Extending a lower bound as orbitals are added: 3 electrons in 5 orbitals of ON···H···BeH with H1 1.29 Å from N and 1.51 Å from Be

The reacting complex ON···H···BeH, with H1 1.29 Å from N and 1.51 Å from Be, in a straight line. It lies in the xy plane. We keep 3 electrons in 5 localized ROHF/def2-SVP orbitals of the doublet, and freeze the other 18. Filled in the mean field: 1 = σ(N–H1–Be). Half filled: 2 = p(N) − sp(Be). Empty: 3 = σ*(N–H1–Be), 4 = p(Be), 5 = pz(Be).

Let a_p and b_p remove an up and a down electron from orbital p, and E_pq = a_p†a_q + b_p†b_q. Then H = Σ h_pq E_pq + ½ Σ (pq|rs) (E_pq E_rs − δ_qr E_ps) is defined by these rounded integrals, with h_pq = h_qp and (pq|rs) = (qp|rs) = (rs|pq). Any others are set to zero. That can drop small repulsion integrals. With that and the rounding, this H is only a model of the active space. Energies are in millihartree.
h11 = −1539, h22 = −1059, h33 = −668, h44 = −662, h55 = −663, h12 = −108, h13 = 154, h14 = −3, h23 = −65, h34 = −1
(11|11) = 541, (11|22) = 417, (11|33) = 534, (11|44) = 279, (11|55) = 279, (22|22) = 441, (22|33) = 397, (22|44) = 237, (22|55) = 236, (33|33) = 564, (33|44) = 295, (33|55) = 295, (44|44) = 366, (44|55) = 327, (55|55) = 366
(12|12) = 107, (13|13) = 120, (14|14) = 16, (15|15) = 16, (23|23) = 68, (24|24) = 18, (25|25) = 18, (34|34) = 20, (35|35) = 20, (45|45) = 19
(11|12) = 22, (11|13) = −113, (11|14) = 2, (11|23) = 41, (22|12) = 86, (22|13) = −4, (22|23) = 80, (33|12) = 6, (33|13) = −133, (33|23) = 31, (44|12) = −59, (44|13) = 8, (44|23) = −50, (55|12) = −59, (55|13) = 8, (55|23) = −50
(12|13) = 16, (12|23) = 74, (13|23) = −3, (14|24) = −17, (14|34) = 16, (15|25) = −17, (15|35) = 16, (24|34) = −18, (25|35) = −18

We have numbered the empty orbitals roughly in order of falling occupation, from a preliminary diagonalization of the whole active space. We begin with orbitals 1 to 3, dropping every term of H that has another, and then bring back the others one at a time. H, E₀, the operators and the sums over orbitals always refer to the orbitals kept so far.

E₀ is the lowest energy of this finite-basis H for 3 electrons with total spin 1/2. ⟨H⟩ is linear in the moments γ_pq = ⟨E_pq⟩ and Γ(pq|rs) = ⟨E_pq E_rs⟩ − δ_qr γ_ps, the spin-free one- and two-electron reduced density matrices (RDMs). As H is real, we can take the state to be real, with γ_pq = γ_qp and Γ(pq|rs) = Γ(rs|pq) = Γ(qp|sr). Minimizing ⟨H⟩ over all values of the moments that meet a chosen set of necessary conditions is a semidefinite program, and gives a lower bound (the variational 2-RDM method, or bootstrap).

Our operators are the excitations E_pq, the triplet excitations M_pq = √6 b_p†a_q, the singlet pairs S_pq = b_q a_p + b_p a_q, the triplet pairs T_pq = √6 a_q a_p, the hole pairs S† and T†, and c_p = √2 a_p and c†. The square roots only clear fractions. Averaging a state over all directions of its spin leaves γ and Γ unchanged, so we always do so, for trial states too. Then γ and Γ determine the averages of our operators' products. Normal ordering gives
⟨E_pq†E_rs⟩ = δ_pr γ_qs + Γ(qp|rs)
⟨M_pq†M_rs⟩ = 3δ_pr γ_qs − Γ(qp|rs) − 2Γ(qs|rp)
⟨S_pq†S_rs⟩ = Γ(pr|qs) + Γ(ps|qr)
⟨T_pq†T_rs⟩ = Γ(pr|qs) − Γ(ps|qr)
For holes, add 2δ_pq w_rs + 2δ_rs w_pq − δ_ps w_rq − δ_rq w_ps to each Γ(pq|rs), where w = δ − γ.

The N-representability conditions that we impose are:
- Sum rules, two for the number of electrons and one for the total spin: Σ γ_pp = 3, Σ_r Γ(pq|rr) = 2γ_pq and Σ Γ(pq|qp) = 0.
- Box bounds: 0 ≤ γ_pp ≤ 2, 0 ≤ Γ(pp|qq) ≤ 4, and any other γ is within ±1 and Γ within ±2.
- ⟨A†A⟩ ≥ 0 for each single operator A above.
- The square O†O has ⟨O†O⟩ ≥ 0 for every real combination O of the operators in a chosen basis, so that their moment matrix ⟨A†B⟩ is positive semidefinite. It has a block for each type of operator, and the constant 1 counts as type E. Complete blocks give the P (S, T), Q (S†, T†) and G (E, M) conditions.

This H is small enough to diagonalize, so we do that first. To make a trial state, we take the main kets of the exact lowest state, and optimize and round their amplitudes. This trial state, which we don't normalize, gives an upper bound. In its kets, pq creates the singlet pair a_p†b_q† + a_q†b_p†, pp creates a_p†b_p†, and a lone p creates a_p†.
ψ = 100|11 2⟩ + 9|23 1⟩ − 7|33 2⟩ + 4|13 2⟩ − 2|11 3⟩ + |22 3⟩
Its energy is U ≈ −2887.479, and its correlation energy, counted from its first ket, is 18.5. The orbitals hold 1.98, 1.00 and 0.02 electrons. By the gap we mean U minus the lower bound, and by a gain or loss a rise or fall of the lower bound. We also solve with complete blocks beforehand, and use that bound and E₀ to judge our progress and decide when to stop.

We start with the operators that come nearest to annihilating ψ, those whose ⟨A†A⟩ in ψ is under 0.1 times its average over all states with this number and spin:
Block E: E12, E13, E23, E33
Block M: M11, M12, M13, M23, M33
Block S: all but S11 and S12
Block S†: all but S23† and S33†
Block T: T13, T23
Block T†: T12†, T13†
Block c: c3
Block c†: c1†
The bound is then −3557.

At each step we look for single operators or small groups that would rule out the current minimizer, and shortlist them, mainly by cheap estimates that use ψ. We try each candidate by solving again, and keep the one that raises the bound most per operator. Those that we show or work through are picked afterwards: the winner, and a sample that favours large gains and violations. Choices are made before rounding, and ties or very near ties are broken arbitrarily. Gains, losses and computed bounds follow from the rounded gaps, so a very small gain or loss shows as zero. Moments, matrix entries, weights and other diagnostics are each rounded from unrounded values, so they can disagree in the last digits, or show as zero when small. Numbers are computed in floating point unless they are called proved. Proved bounds are rounded outwards, and the windows between them come from the printed numbers, as do percentages. By the minimizer we mean the optimal moments, taken near their analytic centre if they aren't unique.

The dual solution is a certificate: it writes ⟨H⟩ as the bound plus nonnegative terms, such as weighted squares. A term's slack is its value in ψ, so the slacks add up to the gap and show where the bound, or ψ, falls short. In a tight certificate, an operator's square can therefore have a large weight only if the operator nearly annihilates ψ. A certificate's split into squares isn't unique, so squares that we quote in different places can come from different splits. In tables, O combines the new operators, and perhaps some already in the basis, so that its square has a negative average at the minimizer.

Step 1. The gap is 670. We try 19 candidates, and show 6.
Terms with most slack, taking at most one from each block: 148(2 + Γ(12|23)) has 276; 120(2 + Γ(13|13)) has 223; 74(1 + γ13) has 73.
The off-diagonal moments that lower the minimizer's energy most, relative to ψ, are γ13 = −1 (−0.01 in ψ; coefficient 308 in ⟨H⟩, counting every term with this moment), Γ(12|23) = −2 (−0.14 in ψ; coefficient 148 in ⟨H⟩), Γ(13|13) = −2 (−0.14 in ψ; coefficient 120 in ⟨H⟩) and Γ(11|23) = −2 (−0.04 in ψ; coefficient 82 in ⟨H⟩).
add | O | ⟨O†O⟩ | in ψ | gain
E11 | E13 + 0.4 E11 | −1.0 | 0.63 | 74
E21 | E23 + 0.8 E21 | −4.2 | 0.43 | 345
M31 | M12 + M13 − M31 | −18 | 5.1 | 379
S11 | S23 + 0.6 S11 | −3.4 | 1.4 | 361
S23† | S11† + 0.9 S23† | −6.4 | 0.79 | 348
T23† | T12† + 0.7 T23† | −4.1 | 1.3 | 145
We keep M31, which moves an electron from σ(N–H1–Be) to σ*(N–H1–Be) and flips its spin. To see why M13 and M31 go together, note that M13|33 2⟩ = −M31|11 2⟩. These kets have amplitudes −7 and 100 in ψ, so they cancel in M13 − 0.07 M31. Its square averages to 0.024 in ψ, against 0.053 for M13 alone. The new certificate has M31 in the square of M13 + 0.41 M11 + 0.27 M12 − 0.1 M31 + …, with weight 209, and its cross terms with M31 supply all of the coefficient 120 of Γ(13|13) in ⟨H⟩.

Steps 2 to 4, showing only what we keep:
step | gap | add | O | ⟨O†O⟩ | in ψ | gain
2 | 291.0 | M22 | M13 − 0.7 M22 | −4.2 | 1.1 | 277.6
3 | 13.41 | S23† | S11† + S12† + 0.6 S23† | −0.36 | 0.22 | 7.48
4 | 5.93 | S12 | S23 + 0.2 S12 | −0.040 | 0.0055 | 3.51

With 4 operators added, the gap is 2.420. We stop here, and accept this gap against the 1.601 that complete blocks would leave. We try removing each operator in turn, and drop 10 that add little. We keep these, with a gap of 2.420:
Block M: all but M21 and M32
Block S: all but S11
Block S†: all but S33†

The sum-of-squares certificate for the conditions that we chose, rounded to rational numbers and verified in exact arithmetic, proves E₀ ≥ −2889.899.

With the trial state, we have proved −2889.899 ≤ E₀ ≤ −2887.478, a window of 2.421, or 13% of ψ's correlation energy. Our earlier diagonalization gave E₀ ≈ −2887.691, so the lower bound is off by 2.208 and the upper by 0.213.

Now bring back orbital 4, p(Be). That can lower E₀, so the last lower bound need not hold.

As before, we first diagonalize H, solve with complete blocks, and make a trial state:
ψ = 100|11 2⟩ + 9|23 1⟩ − 7|33 2⟩ + 4|13 2⟩ − 2|11 3⟩ − 2|44 1⟩ + |22 3⟩ − |44 2⟩
Its energy is U ≈ −2887.933, and its correlation energy, counted from its first ket, is 18.9. The orbitals hold 1.98, 1.00, 0.02 and 0.00 electrons.

With the basis that we have, the bound is −3650.

No operator in the basis acts on the new orbital yet. So for as long as box bounds account for over 30% of the gap, we try whole classes of operators that do, and keep the class that gains most per operator if it closes at least a fifth of the gap. The gap is 762.
Slack in each block or other part of the certificate, leaving out any that rounds to zero: box bounds 692, M 43, S 10, S† 17.
Off the diagonal, the energy is lowered most by Γ(12|23) = −1.52 (−0.14 in ψ; coefficient 148 in ⟨H⟩), Γ(24|34) = 2 (0.00 in ψ; coefficient −36 in ⟨H⟩), Γ(24|43) = 2 (0.00 in ψ; coefficient −36 in ⟨H⟩) and Γ(14|42) = 2 (0.00 in ψ; coefficient −34 in ⟨H⟩).
add | gain
E14, E24, E34 | 200
E14, E24, E34, E41, E42, E43, E44 | 505
E41, E42, E43 | 148
M14, M24, M34 | 355
M14, M24, M34, M41, M42, M43, M44 | 715
M41, M42, M43 | 150
S14, S24, S34, S44 | 578
S14†, S24†, S34†, S44† | 469
T14, T24, T34 | 79
T14†, T24†, T34† | 0
We keep S14, S24, S34 and S44.

The gap is 183.8.
add | gain
E14, E24, E34 | 108.6
E14, E24, E34, E41, E42, E43, E44 | 142.6
E41, E42, E43 | 57.0
M14, M24, M34 | 121.4
M14, M24, M34, M41, M42, M43, M44 | 175.8
M41, M42, M43 | 19.7
S14†, S24†, S34†, S44† | 45.6
T14, T24, T34 | 131.5
T14†, T24†, T34† | 48.9
We keep T14, T24 and T34.

The gap is 52.3.
Off the diagonal, the energy is lowered most by Γ(14|14) = −2 (−0.02 in ψ; coefficient 16 in ⟨H⟩), Γ(11|14) = −2 (0.00 in ψ; coefficient 4 in ⟨H⟩), Γ(12|23) = −0.18 (−0.14 in ψ; coefficient 148 in ⟨H⟩) and γ14 = 1 (0.00 in ψ; coefficient −6 in ⟨H⟩).
add | gain
E14, E24, E34 | 0.2
E14, E24, E34, E41, E42, E43, E44 | 35.5
E41, E42, E43 | 0.0
M14, M24, M34 | 15.8
M14, M24, M34, M41, M42, M43, M44 | 46.3
M41, M42, M43 | 14.9
S14†, S24†, S34†, S44† | 45.7
T14†, T24†, T34† | 0.0
We keep S14†, S24†, S34† and S44†.

If a square averages to −v at the minimizer, forcing it up to zero should raise the bound by about kv²/2, where k is its stiffness. A new operator often gains more than that, since it allows other squares too. One extra solve gives the stiffness of every square: 1/k = gᵀ(∇²Φ)⁻¹g, where g is the gradient of that average with respect to the independent moments, and Φ = −μ Σ log det is the interior-point solver's barrier, summed over the blocks and scalar inequalities, at the central path's point with μ = gap/200. These estimates can be a poor guide, so we leave them out at steps where box bounds account for much of the gap, and out of a step's table, or its set of worked examples, if that has an estimate far above the gap.

Step 1. The gap is 6.64. We try 22 candidates, and show 10.
Slack by part: single operators 1.0, M 2.0, S 0.8, S† 2.8.
Terms with most slack: the square of S11† + 0.74 S22† + 0.4 S12† + 0.2 S13† + … with weight 36 has 2.4; the square of M13 + 0.26 M11 + 0.2 M12 − 0.09 M22 + … with weight 178 has 1.6.
Off the diagonal, the energy is lowered most by Γ(12|23) = −0.18 (−0.14 in ψ; coefficient 148 in ⟨H⟩), γ12 = 0.028 (0.001 in ψ; coefficient −216 in ⟨H⟩), Γ(13|13) = −0.18 (−0.14 in ψ; coefficient 120 in ⟨H⟩) and Γ(11|13) = 0.007 (−0.010 in ψ; coefficient −226 in ⟨H⟩).
add | lowest eigenvector of the enlarged matrix | eigenvalue −v | eigenvector's square in ψ | k | kv²/2 | gain
E11, E22, E33 | 0.7 E22 − 0.6 E33 − 0.4 E11 | −0.0025 | 0.0023 | 2000 | 0.01 | 0.00
E14, E34 | 0.7 E34 − 0.7 E14 | −0.0089 | 0.00081 | 1500 | 0.06 | 0.12
E14, E41 | E14 + 0.1 E41 | −0.025 | 0.023 | 1200 | 0.38 | 0.38
M14 | 0.8 M13 − 0.6 M14 − 0.2 M11 − 0.1 M12 + … | −0.019 | 0.0046 | 0.082 | <0.01 | 0.00
M14, M41 | 0.9 M14 − 0.4 M13 − 0.1 M41 + 0.1 M12 + … | −0.070 | 0.060 | 0.14 | <0.01 | 0.23
M21 | 0.7 M13 − 0.5 M11 + 0.4 M23 − 0.06 M21 + … | −0.0085 | 0.017 | 3800 | 0.14 | 0.27
M34 | 0.7 M34 − 0.6 M11 − 0.4 M33 − 0.2 M12 + … | −0.018 | 0.025 | 0.12 | <0.01 | 0.00
S11 | 0.8 S44 + 0.5 S33 + 0.1 S11 + 0.1 S23 + … | −0.081 | 0.040 | 530 | 1.7 | 2.47
S33† | S11† + 0.2 S22† + 0.1 S44† + 0.09 S33† + … | −0.026 | 0.044 | 2700 | 0.91 | 1.13
T23 | 0.8 T24 − 0.5 T23 + 0.2 T34 + 0.2 T14 | −0.015 | 0.0048 | 0.023 | <0.01 | 0.00
We keep S11, which takes a singlet pair from σ(N–H1–Be).

Step 2. The gap is 4.17. We try 19 candidates, and show 7.
Terms with most slack: the square of M13 + 0.45 M11 + 0.37 M12 + 0.2 M33 + … with weight 83 has 1.5; the square of T13 with weight 26 has 0.7; the square of S12† + 0.54 S22† + 0.49 S11† + 0.33 S13† + … with weight 83 has 0.6.
(a) The minimizer has Γ(12|12) = −0.024 (0.000 in ψ; coefficient 107 in ⟨H⟩). For A = S11†, B = S22† and C = S33†,
⟨A†A⟩ = 4 − 4γ11 + 2Γ(11|11) = 0.050
⟨A†B⟩ = 2Γ(12|12) = −0.048, ⟨B†B⟩ = 4 − 4γ22 + 2Γ(22|22) = 0.049
⟨A†C⟩ = 2Γ(13|13) = −0.34, ⟨B†C⟩ = 2Γ(23|23) = 0.00, ⟨C†C⟩ = 4 − 4γ33 + 2Γ(33|33) = 3.94
So O = A + 0.8B + 0.1C has ⟨O†O⟩ = −0.024, against 0.0051 in ψ.
Adding S33† would give the enlarged matrix the lowest eigenvalue −0.017, whose eigenvector's square has stiffness 11000, which suggests a gain of 1.6. It gains 0.63.
(b) The minimizer has Γ(12|23) = −0.169 (−0.137 in ψ; coefficient 148 in ⟨H⟩), γ22 = 0.988 (0.999 in ψ), Γ(12|21) = −0.976 and Γ(23|32) = 0.01. For O = E12 + 0.2 E32,
⟨O†O⟩ = [γ22 + Γ(12|21)] + 0.04[γ22 + Γ(23|32)] + 0.4Γ(12|23) = 0.0120 + 0.0399 − 0.0676 = −0.0157, against 0.0068 in ψ.
Adding E12 and E32 would give eigenvalue −0.016 and stiffness 3600, so we expect 0.46. They gain 0.55.
Gains from other candidates: M14, M34 and M44 → 0.25; M21 → 0.11; M34 and M44 → 0.24; M44 → 0.24; T23 → 0.00.
We keep S33†, which puts a singlet pair into σ*(N–H1–Be). Note that S11†|33 2⟩ = S33†|11 2⟩. These kets have amplitudes −7 and 100 in ψ, so they cancel in S11† + 0.07 S33†. Its square averages to 0.00080 in ψ, against 0.020 for S11† alone. The new certificate has S33† in the square of S11† + 0.92 S12† + 0.87 S22† + 0.08 S33† + …, with weight 27.

With 13 operators added, the gap is 3.54. We stop here, and accept this gap against the 1.893 that complete blocks would leave. We try removing each operator in turn, and drop S24† and S34†, which add little. The gap is then 3.56.

The sum-of-squares certificate for the conditions that we chose, rounded to rational numbers and verified in exact arithmetic, proves E₀ ≥ −2891.49.

With the trial state, we have proved −2891.49 ≤ E₀ ≤ −2887.93, a window of 3.56, or 19% of ψ's correlation energy. Our earlier diagonalization gave E₀ ≈ −2888.15, so the lower bound is off by 3.34 and the upper by 0.22.

Now bring back orbital 5, pz(Be).

As before, we first diagonalize H, solve with complete blocks, and make a trial state:
ψ = 200|11 2⟩ + 17|23 1⟩ − 14|33 2⟩ + 8|13 2⟩ − 4|11 3⟩ − 4|44 1⟩ − 4|55 1⟩ − 3|44 2⟩ − 3|55 2⟩ + 2|22 3⟩
Its energy is U ≈ −2888.450, and its correlation energy, counted from its first ket, is 19.5. The orbitals hold 1.98, 1.00, 0.02, 0.00 and 0.00 electrons.

With the basis that we have, the bound is −3661.

The gap is 773.
Slack by part: box bounds 683, M 53, S 15, S† 22.
Terms with most slack: 64(2 + Γ(13|55)) has 129; 36(2 − Γ(25|35)) has 72; 36(2 − Γ(25|53)) has 72.
Off the diagonal, the energy is lowered most by Γ(12|23) = −1.61 (−0.13 in ψ; coefficient 148 in ⟨H⟩), Γ(25|35) = 2 (0.00 in ψ; coefficient −36 in ⟨H⟩), Γ(25|53) = 2 (0.00 in ψ; coefficient −36 in ⟨H⟩) and Γ(15|52) = 2 (0.00 in ψ; coefficient −34 in ⟨H⟩).
add | gain
E15, E25, E35, E45 | 204
E15, E25, E35, E45, E51, E52, E53, E54, E55 | 544
E51, E52, E53, E54 | 153
M15, M25, M35, M45 | 355
M15, M25, M35, M45, M51, M52, M53, M54, M55 | 743
M51, M52, M53, M54 | 155
S15, S25, S35, S45, S55 | 646
S15†, S25†, S35†, S45†, S55† | 507
T15, T25, T35, T45 | 98
T15†, T25†, T35†, T45† | 0
We keep S15, S25, S35, S45 and S55.

Step 1. The gap is 127.3. We try 23 candidates, and show 11.
Slack by part: box bounds 27, M 49, S 21, S† 30.
Terms with most slack: the square of M13 − 0.39 M22 − 0.11 M12 + 0.09 M11 + … with weight 170 has 46; the square of S12† + 0.62 S13† + 0.4 S22† − 0.39 S23† + … with weight 104 has 29; 8.4(2 + Γ(13|55)) has 17.
(a) The minimizer has Γ(12|23) = −1.60 (−0.13 in ψ; coefficient 148 in ⟨H⟩). For A = M13, B = M14 and C = M22,
⟨A†A⟩ = 3γ33 − 2Γ(11|33) − Γ(13|31) = 0.56
⟨A†B⟩ = 3γ34 − 2Γ(11|34) − Γ(13|41) = 0.34, ⟨B†B⟩ = 3γ44 − 2Γ(11|44) − Γ(14|41) = 0.20
⟨A†C⟩ = −2Γ(12|23) − Γ(13|22) = 1.20, ⟨B†C⟩ = −2Γ(12|24) − Γ(14|22) = 0.07, ⟨C†C⟩ = 3γ22 − 3Γ(22|22) = 2.64
So O = A − 0.8B − 0.4C has ⟨O†O⟩ = −0.35, against 0.32 in ψ.
Adding M14 gains 0.0.
(b) The minimizer has Γ(15|53) = 2 (0.00 in ψ; coefficient 32 in ⟨H⟩), γ33 = 0.20, γ55 = 0.01, Γ(11|33) = 0.02, Γ(13|31) = 0.02, Γ(13|55) = −2 and Γ(55|55) = 0.01. For O = M55 + 0.9 M13,
⟨O†O⟩ = [3γ55 − 3Γ(55|55)] + 0.81[3γ33 − 2Γ(11|33) − Γ(13|31)] − 1.8[Γ(13|55) + 2Γ(15|53)] = 0.00 + 0.44 − 3.60 = −3.16, against 0.04 in ψ.
Adding M55 gains 115.0.
(c) The minimizer has Γ(11|55) = 0.01, Γ(15|51) = −0.01, Γ(33|55) = 0 and Γ(35|53) = 0. For O = T15 + T35,
⟨O†O⟩ = [Γ(11|55) − Γ(15|51)] + [Γ(33|55) − Γ(35|53)] + 2[Γ(13|55) − Γ(15|53)] = 0.02 + 0.00 − 8.00 = −7.98, against less than 0.01 in ψ.
Adding T15 and T35 gains 121.6, though neither helps alone.
Gains from other candidates: E13, E22 and E55 → 119.9; E13 and E55 → 119.9; E15 and E35 → 116.3; E21 and E23 → 99.5; E31 and E55 → 82.5; M21 → 57.8; M24 → 0.0; T23 → 0.0.
We keep M55, which flips the spin in pz(Be). The new certificate has M55 in the square of M13 + 0.34 M55 + 0.31 M33 − 0.29 M12 + …, with weight 147.

Step 2. The gap is 12.29. We try 22 candidates, and show 8.
Terms with most slack: the square of M13 + 0.36 M33 + 0.34 M55 − 0.24 M23 + … with weight 128 has 6.2; the square of S23 + 0.69 S22 + 0.57 S33 − 0.26 S13 + … with weight 67 has 2.0.
(a) The minimizer has γ34 = 0.07 (0.00 in ψ; coefficient −2 in ⟨H⟩) and Γ(12|23) = −0.50 (−0.13 in ψ; coefficient 148 in ⟨H⟩). For A = M14, B = M13 and C = M22,
⟨A†A⟩ = 3γ44 − 2Γ(11|44) − Γ(14|41) = 0.04
⟨A†B⟩ = 3γ34 − 2Γ(11|34) − Γ(13|41) = 0.15, ⟨B†B⟩ = 3γ33 − 2Γ(11|33) − Γ(13|31) = 0.21
⟨A†C⟩ = −2Γ(12|24) − Γ(14|22) = 0.01, ⟨B†C⟩ = −2Γ(12|23) − Γ(13|22) = 0.53, ⟨C†C⟩ = 3γ22 − 3Γ(22|22) = 2.38
So O = A − 0.8B + 0.2C has ⟨O†O⟩ = −0.14, against 0.069 in ψ.
Adding M14 would give eigenvalue −0.12 and stiffness 0.094, so we expect less than 0.01. It gains 0.00.
(b) The minimizer has Γ(13|55) = −0.45 (0.00 in ψ; coefficient 16 in ⟨H⟩), γ33 = 0.07, γ55 = 0.22, Γ(13|31) = 0.00 and Γ(55|55) = 0.00. For O = E13 + 0.8 E55,
⟨O†O⟩ = [γ33 + Γ(13|31)] + 0.64[γ55 + Γ(55|55)] + 1.6Γ(13|55) = 0.07 + 0.14 − 0.72 = −0.51, against 0.011 in ψ.
Adding E13 and E55 would give eigenvalue −0.31 and stiffness 130, so we expect 6.2. They gain 5.95.
(c) The minimizer has Γ(15|53) = 0.28 (0.00 in ψ; coefficient 32 in ⟨H⟩), Γ(11|55) = 0.35, Γ(15|51) = −0.13, Γ(33|55) = 0.08 and Γ(35|53) = 0.06. For O = T35 + 0.7 T15,
⟨O†O⟩ = [Γ(33|55) − Γ(35|53)] + 0.49[Γ(11|55) − Γ(15|51)] + 1.4[Γ(13|55) − Γ(15|53)] = 0.02 + 0.24 − 1.02 = −0.76, against 0.001 in ψ.
Adding T15 and T35 would give eigenvalue −0.52 and stiffness 46, so we expect 6.2. They gain 7.05, though neither helps alone.
Gains from other candidates: E13, E31 and E55 → 6.54; M15 and M35 → 6.87; M32 → 1.29; T13 → 0.00; T15, T25 and T35 → 8.56.
We keep T15 and T35. Since T15 takes an electron from the nearly empty pz(Be), it nearly annihilates ψ, and its square averages to only 0.0012 there. The new certificate has T15 in the square of T35 + 0.87 T15, with weight 30.

Step 3. The gap is 5.24. We try 24 candidates, and show 7.
Terms with most slack: the square of M13 − 0.39 M12 − 0.27 M23 − 0.22 M33 + … with weight 139 has 1.4; the square of S23 + 0.63 S22 + 0.52 S33 + 0.35 S55 + … with weight 82 has 0.9; the square of T13 with weight 37 has 0.8.
add | eigenvector | −v | in ψ | k | kv²/2 | gain
E12, E13, E32 | 0.9 E12 − 0.4 E13 + 0.2 E32 | −0.026 | 0.0051 | 3400 | 1.1 | 1.13
E12, E32 | E12 + 0.2 E32 | −0.017 | 0.0042 | 4700 | 0.68 | 0.69
M24 | 0.5 M55 − 0.5 M23 − 0.5 M12 + 0.2 M24 + … | −0.0019 | 0.015 | 0.27 | <0.01 | 0.00
M32 | 0.8 M13 − 0.6 M12 − 0.2 M23 + 0.05 M32 + … | −0.0067 | 0.010 | 12000 | 0.27 | 0.50
S55† | 0.8 S11† − 0.5 S12† + 0.2 S14† + 0.03 S55† + … | −0.0027 | 0.0077 | 6300 | 0.02 | 0.06
T25 | 0.7 T25 − 0.6 T35 − 0.3 T15 | −0.039 | 0.0001 | 890 | 0.68 | 1.51
T45 | 0.7 T45 − 0.6 T15 − 0.4 T35 | −0.028 | 0.0004 | 0.010 | <0.01 | 0.00
We keep T25, which takes a triplet pair from p(N) − sp(Be) and pz(Be). Since T25 takes an electron from the nearly empty pz(Be), it nearly annihilates ψ, and its square averages to only 0.0007 there. The new certificate has T25 in the square of T25 − 0.32 T35 − 0.19 T15, with weight 114, and its cross terms with T25 supply −73 of the coefficient −100 of Γ(23|55) in ⟨H⟩.

Step 4. The gap is 3.73. We try 22 candidates, and show 7.
Slack by part: single operators 0.81, M 1.49, S 0.78, S† 0.52, T 0.13.
add | eigenvector | −v | in ψ | k | kv²/2 | gain
E14, E34 | 0.7 E34 − 0.7 E14 | −0.0087 | 0.0010 | 3900 | 0.15 | 0.16
M14 | 0.8 M13 − 0.5 M14 + 0.3 M55 − 0.09 M12 + … | −0.015 | 0.0020 | 0.034 | <0.01 | 0.00
M21 | M13 + 0.1 M23 − 0.1 M11 − 0.04 M21 + … | −0.0027 | 0.0033 | 26000 | 0.09 | 0.26
M24 | 0.6 M23 + 0.5 M11 + 0.4 M12 − 0.4 M24 + … | −0.0019 | 0.021 | 0.069 | <0.01 | 0.00
M32 | 0.7 M12 + 0.7 M11 + 0.3 M13 − 0.03 M32 + … | −0.0015 | 0.024 | 35000 | 0.04 | 0.06
S55† | 0.7 S11† − 0.6 S12† + 0.4 S22† + 0.024 S55† + … | −0.0023 | 0.0031 | 21000 | 0.06 | 0.06
T45 | 0.7 T45 − 0.5 T15 − 0.4 T35 + 0.08 T25 | −0.023 | 0.0003 | 0.0070 | <0.01 | 0.00
We keep M21, which moves an electron from σ(N–H1–Be) to p(N) − sp(Be) and flips its spin.

With 10 operators added, the gap is 3.47. We stop here, and accept this gap against the 1.951 that complete blocks would leave. We try removing each operator in turn, and drop M33 and S45, which add little. The gap is then 3.52.

The sum-of-squares certificate for the conditions that we chose, rounded to rational numbers and verified in exact arithmetic, proves E₀ ≥ −2891.98. These are some of its main squares:
weight | operator | slack
229 | M13 + 0.12 M12 − 0.1 M22 + 0.1 M23 + … | 0.63
137 | S55 − 0.07 S23 − 0.06 S12 + 0.04 S33 + … | 0.10
124 | S12† + 0.27 S13† + 0.2 S22† + 0.14 S23† + … | 0.44
87 | S23 + 0.16 S12 − 0.1 S33 + 0.08 S22 + … | 0.30
31 | S11† + 0.71 S22† + 0.08 S33† + 0.05 S14† + … | 0.11
Note that M13|23 1⟩ = M22|11 2⟩. These kets have amplitudes 17 and 200 in ψ, so they cancel in M13 − 0.085 M22. Its square averages to 0.027 in ψ, against 0.050 for M13 alone.

With the trial state, we have proved −2891.98 ≤ E₀ ≤ −2888.45, a window of 3.53, or 18% of ψ's correlation energy. Our earlier diagonalization gave E₀ ≈ −2888.60, so the lower bound is off by 3.38 and the upper by 0.15.

Here is a summary, with the gaps that complete blocks would leave, alone and with the T1 and T2 conditions (⟨O†O + OO†⟩ ≥ 0 for every cubic O):
orbitals | operators kept | gap | with P, Q and G | with T1 and T2 too
3 | 17 | 2.420 | 1.601 | 0.212
4 | 28 | 3.56 | 1.893 | 0.245
5 | 36 | 3.52 | 1.951 | 0.182